Blume–Capel model on the Shastry–Sutherland lattice, with J₁, J₂, J₄, J₅, h and D

The infinite Shastry–Sutherland lattice has sites (1,−2), (−2,−1), (2,1), (−1,2), repeated with periods (6,0) and (0,6), with metric R² = x² + y². Each site has a spin S = 0 or ±1, and H = Σ J SᵢSⱼ + Σ D Sᵢ² − Σ h Sᵢ, counting each pair once, with couplings labelled by symmetry class.

class | R² | example | pairs per site
1 | 8 | (4,−1) to (2,1) | 1/2
2 | 10 | (2,1) to (−1,2) | 2
4 | 32 | (1,−2) to (5,2) | 1/2
5 | 34 | (1,−2) to (−4,1) | 2

Bound the ground-state energy per site, E₀, for (J₁, J₂, J₄, J₅, h, D) = (10, 5, 5, 3, 43, 12), (12, 11, −7, −7, 3, 1), (6, −2, 2, 4, 11, 8) and (5, −3, 1, 3, 1, 2).

With spatial averages M = ⟨S⟩, Q = ⟨S²⟩ and C = ⟨SᵢSⱼ⟩, the energy per site is E = (1/2)J₁C₁ + 2J₂C₂ + (1/2)J₄C₄ + 2J₅C₅ − hM + DQ. An inequality that holds in every state of a small cluster can be averaged over all the cluster's symmetry images. That makes it a linear constraint on these moments in any configuration, periodic or not. Below, a, b, c, … are the values on a cluster's sites, in order, and brackets give the classes of their pairs. Each step adds a constraint that the last optimum violates, and minimizes E again. The steps were picked from a wider search, with the final certificate known.

For (10, 5, 5, 3, 43, 12), E = −43M + 12Q + 5C₁ + 10C₂ + (5/2)C₄ + 6C₅. Term by term, E ≥ −133/2 at the moments (M, Q, C₁, C₂, C₄, C₅) = (1, 0, −1, −1, −1, −1).
On the site a (2,1), the integer N = a has ⟨N⟩ = M and ⟨N²⟩ = Q, so N(N−1) ≥ 0 gives L₁ = −M + Q ≥ 0. It was −1 at the last optimum; now linear programming gives E ≥ −109/2 at (1, 1, −1, −1, −1, −1).
On (1,−2), (−4,1) [in class 5], (a+b−1)(a+b−2) ≥ 0 gives L₂ = 1 − 3M + Q + C₅ ≥ 0. It was −2; now E ≥ −85/2 at (1, 1, −1, −1, −1, 1).
On (2,1), (−1,2) [in class 2], (a+b)(a+b−1) ≥ 0 gives L₃ = −M + Q + C₂ ≥ 0. It was −1; now E ≥ −65/2 at (1, 1, −1, 0, −1, 1).
On (4,−1), (2,1) [in class 1], (a+b−1)(a+b−2) ≥ 0 gives L₄ = 1 − 3M + Q + C₁ ≥ 0. It was −2; now E ≥ −45/2 at (1, 1, 1, 0, −1, 1).
On (1,−2), (5,2) [in class 4], (a+b−1)(a+b−2) ≥ 0 gives L₅ = 1 − 3M + Q + C₄ ≥ 0. It was −2, but (1/3, 1, −1, −2/3, −1, −1) still reaches −45/2.
On the sites of L₂, (a+b)(a+b−1) ≥ 0 gives L₆ = −M + Q + C₅ ≥ 0. It was −1/3; now E ≥ −85/4 at (1/2, 1, −1/2, −1/2, −1/2, −1/2).
On the triangle a (1,−2), b (2,1), c (5,2) [ab, bc in class 2; ac in 4], (a+b+c−1)(a+b+c−2) ≥ 0 gives L₇ = 2 − 9M + 3Q + 4C₂ + 2C₄ ≥ 0. It was −5/2; now E ≥ −145/8 at (1/2, 1, −1/2, −1/2, 3/4, −1/2).
On a (4,−1), b (2,1), c (−1,2), d (1,4) [ab, cd in 1; bc, bd in 2; ac, ad in 5], N = a+b+c+d has ⟨N⟩ = 4M and ⟨N²⟩ = 4Q + 4C₁ + 4C₂ + 4C₅, so (N−2)(N−3) ≥ 0 gives L₈ = 3 − 10M + 2Q + 2C₁ + 2C₂ + 2C₅ ≥ 0. It was −3; now E ≥ −25/2 at (1, 1, 1, 1/2, 1, 1).
On the rhombus a (1,−2), b (4,−1), c (2,1), d (5,2) [bc in 1; ab, ac, bd, cd in 2; ad in 4], N = a+b+c+d has ⟨N⟩ = 4M and ⟨N²⟩ = 4Q + 2C₁ + 8C₂ + 2C₄, so (N−2)(N−3) ≥ 0 gives L₉ = 3 − 10M + 2Q + C₁ + 4C₂ + C₄ ≥ 0. It was −1; now E ≥ −119/10 at (3/5, 3/5, 2/5, 3/10, 1/5, 1/5).
The certificate is E + 119/10 = (21/10)L₁ + (8/5)L₂ + (3/10)L₅ + (4/5)L₇ + (11/5)L₈ + (3/5)L₉, in which no term is negative. From above, a search of periodic cells suggests S = 0 where y ≡ 1, 2, 8, 10 mod 15; otherwise S = +1 (20-site cell). Per cell SᵢSⱼ sums to 4 over 10, 12 over 40, 2 over 10 and 8 over 40 pairs, which matches the optimum, so E₀ = −119/10.
Relative to the ordering energy (a uniformly random configuration’s energy minus this one’s), 8 + 119/10 = 199/10, the gap went 274%, 214%, 154%, 104%, 53%, 53%, 47%, 31%, 3.0%, 0, and dropping one constraint reopens it to 2.4% (L₁), 3.0% (L₂), 0.50% (L₅), 1.3% (L₇), 9.3% (L₈) or 3.0% (L₉). For general couplings the multipliers are (2J₁ − 4J₂ − 4J₄ − 16J₅ − h + 11D)/10 on L₁, (2J₅ + 2h − 4J₁ − 2J₂ − 2J₄ − 2D)/5 on L₂, (J₁ − 12J₂ + 3J₄ − 8J₅ + 2h − 2D)/10 on L₅, (J₁ + 8J₂ + 3J₄ + 12J₅ − 3h + 3D)/10 on L₇, (2J₁ + J₂ + J₄ + 4J₅ − h + D)/5 on L₈ and (4h − 3J₁ − 4J₂ − 4J₄ − 16J₅ − 4D)/10 on L₉. Varying h alone, the proof holds for 83/2 ≤ h ≤ 137/3. Below 83/2 the structure is beaten by S = +1 where x ≡ 0 mod 2; otherwise S = 0 (4-site cell), with moments (1/2, 1/2, 1/2, 0, 1/2, 0). Above 137/3 it is beaten by S = 0 where x + y ≡ 2 mod 3; otherwise S = +1 (4-site cell), with moments (3/4, 3/4, 1/2, 1/2, 1/2, 1/2).

For (12, 11, −7, −7, 3, 1), E = −3M + Q + 6C₁ + 22C₂ − (7/2)C₄ − 14C₅. With L₁ to L₉, E ≥ −89/2 at (0, 1, −1, −1, 1, 1).
On (4,−1), (−1,2), (1,4) [bc in 1; ab, ac in 5], −ab − ac + bc ≥ −1 in all 3³ states, so L₁₀ = 1 + C₁ − 2C₅ ≥ 0. It was −2; now E ≥ −65/2 at (0, 1, 1, −1, 1, 1).
On (4,−1), (2,1), (−1,2) [ab in 1; bc in 2; ac in 5], −ab − ac + bc ≥ −1 in all 3³ states, so L₁₁ = 1 − C₁ + C₂ − C₅ ≥ 0. It was −2; now E ≥ −187/6 at (0, 1, −1/3, −1, 1, 1/3).
On (2,1), (−1,2), (1,4) [bc in 1; ab, ac in 2], ab + ac + bc ≥ −1 in all 3³ states, so L₁₂ = 1 + C₁ + 2C₂ ≥ 0. It was −4/3; now E ≥ −87/4 at (3/8, 7/8, 0, −1/2, 1, 1/2).
On the sites of L₈, N = b+c+d−a has ⟨N⟩ = 2M and ⟨N²⟩ = 4Q + 4C₂ − 4C₅, so N(N−1) ≥ 0 gives L₁₃ = −M + 2Q + 2C₂ − 2C₅ ≥ 0. It was −5/8; now E ≥ −41/2 at (0, 1, 0, −1/2, 1, 1/2).
The certificate is E + 41/2 = (5/2)L₁₀ + 3L₁₁ + (13/2)L₁₂ + 3L₁₃ + 5(1 − Q) + (7/2)(1 − C₄). Take S = −1 where x − y ≡ 1, 3 mod 8; otherwise S = +1 (16-site cell). Per cell SᵢSⱼ sums to 0 over 8, −16 over 32, 8 over 8 and 16 over 32 pairs, which matches the optimum, so E₀ = −41/2.
Relative to the ordering energy, 2/3 + 41/2 = 127/6, the gap went 113%, 57%, 50%, 5.9%, 0, and dropping one constraint reopens it to 16% (L₁₀), 14% (L₁₁), 47% (L₁₂) or 5.9% (L₁₃). For general couplings the multipliers are (J₁ − 2J₂ − 6J₅ − 4h)/8 on L₁₀, (2J₂ − J₁ − 2J₅ − 4h)/4 on L₁₁, (J₁ + 6J₂ + 2J₅ − 4h)/8 on L₁₂, h on L₁₃, 2h − D on (1 − Q) and −J₄/2 on (1 − C₄). Varying D alone, the proof holds for D ≤ 6.

For (6, −2, 2, 4, 11, 8), E = −11M + 8Q + 3C₁ − 4C₂ + C₄ + 8C₅. With L₁ to L₁₃, E ≥ −9 at (1/3, 1, −1, 1, −1, −2/3).
On the sites of L₄, (a+b)(a+b−1) ≥ 0 gives L₁₄ = −M + Q + C₁ ≥ 0. It was −1/3; now E ≥ −8 at (1/3, 1, −2/3, 1, −1, −2/3).
On the sites of L₅, (a+b)(a+b−1) ≥ 0 gives L₁₅ = −M + Q + C₄ ≥ 0. It was −1/3, but (0, 1, −1, 1, −1, −1) still reaches −8.
On the sites of L₇, (a−b+c)(a−b+c−1) ≥ 0 gives L₁₆ = −M + 3Q − 4C₂ + 2C₄ ≥ 0. It was −3; now E ≥ −13/2 at (0, 1, −1, 1, 1/2, −1).
On the sites of L₁₀, (a+b+c−1)(a+b+c−2) ≥ 0 gives L₁₇ = 2 − 9M + 3Q + 2C₁ + 4C₅ ≥ 0. It was −1; now E ≥ −35/6 at (−1/6, 5/6, −1, 1, 2/3, −1).
On the sites of L₁₀, (a+b+c)(a+b+c−1) ≥ 0 gives L₁₈ = −3M + 3Q + 2C₁ + 4C₅ ≥ 0. It was −3; now E ≥ −10/3 at (1/3, 7/9, 2/9, 1, 1, −4/9).
On the sites of L₈, N = a−b+c+d has ⟨N⟩ = 2M and ⟨N²⟩ = 4Q − 4C₂ + 4C₅, so N(N−1) ≥ 0 gives L₁₉ = −M + 2Q − 2C₂ + 2C₅ ≥ 0. It was −5/3; now E ≥ −5/3 at (1/3, 1/3, 0, 1/6, 0, 0).
The certificate is E + 5/3 = (1/2)L₁₆ + (5/6)L₁₇ + (2/3)L₁₈ + L₁₉. Take S = +1 where y ≡ 1, 2 mod 9; otherwise S = 0 (12-site cell). Per cell SᵢSⱼ sums to 0 over 6, 4 over 24, 0 over 6 and 0 over 24 pairs, which matches the optimum, so E₀ = −5/3.
Relative to the ordering energy, 16/3 + 5/3 = 7, the gap went 105%, 90%, 90%, 69%, 60%, 24%, 0, and dropping one constraint reopens it to 9.5% (L₁₆), 12% (L₁₇), 21% (L₁₈) or 24% (L₁₉). The simpler choice of S = +1 where x + y ≡ 2 mod 3; otherwise S = 0 (4-site cell) has moments (1/4, 1/4, 0, 0, 0, 0), so the certificate's nonzero terms are L₁₆ = 1/2, L₁₇ = 1/2 and L₁₉ = 1/4, and it lies (1/2)·(1/2) + (5/6)·(1/2) + 1/4 = 11/12 above the lower bound.

For (5, −3, 1, 3, 1, 2), E = −M + 2Q + (5/2)C₁ − 6C₂ + (1/2)C₄ + 6C₅. With L₁ to L₁₉, E ≥ −9 at (−1, 1, −1, 1/2, −1, −1).
On the sites of L₅, (a+b)(a+b+1) ≥ 0 gives L₂₀ = M + Q + C₄ ≥ 0. It was −1; now E ≥ −17/2 at (−1, 1, −1, 1, 0, −1/2).
On the sites of L₁₂, −ab − ac + bc ≥ −1 in all 3³ states, so L₂₁ = 1 + C₁ − 2C₂ ≥ 0. It was −2; now E ≥ −32/5 at (−3/5, 1, −2/5, 3/10, −2/5, −1).
On the sites of L₁₀, ab + ac + bc ≥ −1 in all 3³ states, so L₂₂ = 1 + C₁ + 2C₅ ≥ 0. It was −7/5; now E ≥ −19/4 at (−1, 1, 1/2, 3/4, 0, −3/4).
On the sites of L₁₁, −ab + ac − bc ≥ −1 in all 3³ states, so L₂₃ = 1 − C₁ − C₂ + C₅ ≥ 0. It was −1; now E ≥ −17/4 at (0, 1, 0, 1/2, −1/2, −1/2).
On the sites of L₇, −ab + ac − bc ≥ −1 in all 3³ states, so L₂₄ = 1 − 2C₂ + C₄ ≥ 0. It was −1/2; now E ≥ −4 at (0, 1, 0, 1/2, 0, −1/2).
The certificate is E + 4 = L₁₉ + (5/4)L₂₁ + (7/4)L₂₂ + (1/2)L₂₃ + (1/2)L₂₄. Take S = −1 where y ≡ 1, 2, 10, 11 mod 12; otherwise S = +1 (8-site cell). Per cell SᵢSⱼ sums to 0 over 4, 8 over 16, 0 over 4 and −8 over 16 pairs, which matches the optimum, so E₀ = −4.
Relative to the ordering energy, 4/3 + 4 = 16/3, the gap went 94%, 84%, 45%, 14%, 4.7%, 0, and dropping one constraint reopens it to 19% (L₁₉), 38% (L₂₁), 45% (L₂₂), 9.4% (L₂₃) or 4.7% (L₂₄). The simpler choice of S = −1 where x ≡ 1 mod 3; otherwise S = +1 (4-site cell) has moments (0, 1, −1, 0, −1, 0), so the certificate's nonzero terms are L₁₉ = 2 and L₂₃ = 2, and it lies 2 + (1/2)·2 = 3 above the lower bound.

The searches whose results were kept took 0.3 s.